Testing a bound from the variance for a hindered plane rotor

(a) A plane rotor has H = −d²/dθ² + V with V = −(1/10) cos θ − (1/10) cos 2θ, on 2π-periodic functions and in units of its rotational constant. E₀ is its lowest energy. The ground state has no node, so work among states even in θ. With c = cos θ ∈ [−1, 1], V = −c²/5 − c/10 + 1/10. The state ψ = 1 + c has mean energy η and variance σ². Let C = η − σ², which is Temple's formula with the free problem's first spacing. Prove or refute the claim E₀ ≥ C.
(b) As in (a), with V = −(1/10) cos θ − (1/5) cos 2θ (which becomes −2c²/5 − c/10 + 1/5).

Bounds are rounded outwards (lower ones down, upper ones up), and in the proof C is rounded towards E₀. Gaps and percentages come from the rounded numbers as printed.

(a) For ψ = 1 + c, Hψ = −c³/5 − 3c²/10 + c + 1/10. Averaging over the normalized measure, ⟨cⁿ⁺²⟩/⟨cⁿ⟩ = (n + 1)/(n + 2) and odd moments vanish, so ⟨c²⟩ = 1/2, ⟨c⁴⟩ = 3/8 and ⟨c⁶⟩ = 5/16. Then
  ‖ψ‖² = ⟨c² + 2c + 1⟩ = 1/2 + 1 = 3/2
  (ψ, Hψ) = ⟨−c⁴/5 − c³/2 + 7c²/10 + 11c/10 + 1/10⟩ = −3/40 + 7/20 + 1/10 = 3/8
  ‖Hψ‖² = ⟨c⁶/25 + 3c⁵/25 − 31c⁴/100 − 16c³/25 + 47c²/50 + c/5 + 1/100⟩ = 1/80 − 93/800 + 47/100 + 1/100 = 301/800
so η = (3/8)/(3/2) = 1/4 and σ² = (301/800)/(3/2) − (1/4)² = 113/600. So C = 1/4 − (113/600) = 37/600 > 0.0616. Temple's inequality would need a proof that the rest of the spectrum in this sector lies above 1/4 + 1 = 5/4.

Take ψ = 1 + c/6, so that ψ′ = −(1/6) sin θ. Averaging over the normalized measure, ⟨cⁿ⁺²⟩/⟨cⁿ⟩ = (n + 1)/(n + 2) and odd moments vanish, so ⟨c²⟩ = 1/2 and ⟨c⁴⟩ = 3/8. Then
  norm = ⟨c²/36 + c/3 + 1⟩ = 1/72 + 1 = 73/72
  kinetic = ⟨−c²/36 + 1/36⟩ = −1/72 + 1/36 = 1/72
  potential = ⟨−c⁴/180 − 5c³/72 − 83c²/360 − c/15 + 1/10⟩ = −1/480 − 83/720 + 1/10 = −5/288
and E₀ ≤ (1/72 − 5/288)/(73/72) = −1/292 < −0.0034. That is less than C, so the claim is false.

A valid lower bound. For real W(θ), integrating ‖ψ′ + Wψ‖² by parts gives H = A†A + U, with A = d/dθ + W and U = V + W′ − W². As A†A ≥ 0, E₀ ≥ inf U, and a number lies under U if the difference can be written with no negative term. With W = (bc + a) sin θ, U = b²c⁴ + 2abc³ + (a² − b² + 2b − 1/5)c² + (−2ab + a − 1/10)c − a² − b + 1/10, and inf U is largest near a = 0.105 and b = 0.0930. For W = (3c/32 + 17/160) sin θ,
  W′ = 3c²/16 + 17c/160 − 3/32 and W² = −9c⁴/1024 − 51c³/2560 − c²/400 + 51c/2560 + 289/25600
  U = 9c⁴/1024 + 51c³/2560 − c²/100 − 7c/512 − 129/25600
  U + 1/80 = (c + 1)[(c − 3/5)²(9c/1024 + 101/5120) + (1/512)(c − 4/25)² + 99/320000] ≥ 0
so E₀ ≥ −1/80 = −0.0125.

So −0.0125 ≤ E₀ ≤ −0.0034, a gap of 4.7% of the zero-point energy (0.193). Numerically (uncertified) E₀ ≈ −0.00661. On the same scale the lower bound misses it by 3.1%, and the upper by 1.7%. C ≈ 0.06167 lies above the numerical E₀ by 35% of that scale. The next level in this sector is near 0.954, against η ≈ 0.250.

(b) For ψ = 1 + c, Hψ = −2c³/5 − c²/2 + 11c/10 + 1/5. Averaging over the normalized measure, ⟨cⁿ⁺²⟩/⟨cⁿ⟩ = (n + 1)/(n + 2) and odd moments vanish, so ⟨c²⟩ = 1/2, ⟨c⁴⟩ = 3/8 and ⟨c⁶⟩ = 5/16. Then
  ‖ψ‖² = ⟨c² + 2c + 1⟩ = 1/2 + 1 = 3/2
  (ψ, Hψ) = ⟨−2c⁴/5 − 9c³/10 + 3c²/5 + 13c/10 + 1/5⟩ = −3/20 + 3/10 + 1/5 = 7/20
  ‖Hψ‖² = ⟨4c⁶/25 + 2c⁵/5 − 63c⁴/100 − 63c³/50 + 101c²/100 + 11c/25 + 1/25⟩ = 1/20 − 189/800 + 101/200 + 1/25 = 287/800
so η = (7/20)/(3/2) = 7/30 and σ² = (287/800)/(3/2) − (7/30)² = 133/720. So C = 7/30 − (133/720) = 7/144 > 0.0486. Temple's inequality would need a proof that the rest of the spectrum in this sector lies above 7/30 + 1 = 37/30.

Take ψ = 1 + c/5, so that ψ′ = −(1/5) sin θ. Averaging over the normalized measure, ⟨cⁿ⁺²⟩/⟨cⁿ⟩ = (n + 1)/(n + 2) and odd moments vanish, so ⟨c²⟩ = 1/2 and ⟨c⁴⟩ = 3/8. Then
  norm = ⟨c²/25 + 2c/5 + 1⟩ = 1/50 + 1 = 51/50
  kinetic = ⟨−c²/25 + 1/25⟩ = −1/50 + 1/25 = 1/50
  potential = ⟨−2c⁴/125 − 41c³/250 − 54c²/125 − c/50 + 1/5⟩ = −3/500 − 27/125 + 1/5 = −11/500
and E₀ ≤ (1/50 − 11/500)/(51/50) = −1/510 < −0.0019. That is less than C, so the claim is false.

A valid lower bound. With W = (bc + a) sin θ, U = b²c⁴ + 2abc³ + (a² − b² + 2b − 2/5)c² + (−2ab + a − 1/10)c − a² − b + 1/5, and inf U is largest near a = 0.112 and b = 0.189. For W = (3c/16 + 7/64) sin θ,
  W′ = 3c²/8 + 7c/64 − 3/16 and W² = −9c⁴/256 − 21c³/512 + 95c²/4096 + 21c/512 + 49/4096
  U = 9c⁴/256 + 21c³/512 − 987c²/20480 − 81c/2560 + 11/20480
  U + 1/40 = (c − 2/3)²[(c + 1)(9c/256 + 27/512) + 13/20480] + (7c/15360 + 67/36864) ≥ 0
so E₀ ≥ −1/40 = −0.025.

So −0.0250 ≤ E₀ ≤ −0.0019, a gap of 8.0% of the zero-point energy (0.289). Numerically (uncertified) E₀ ≈ −0.01077. On the same scale the lower bound misses it by 4.9%, and the upper by 3.1%. C ≈ 0.04861 lies above the numerical E₀ by 21% of that scale. The next level in this sector is near 0.904, against η ≈ 0.233.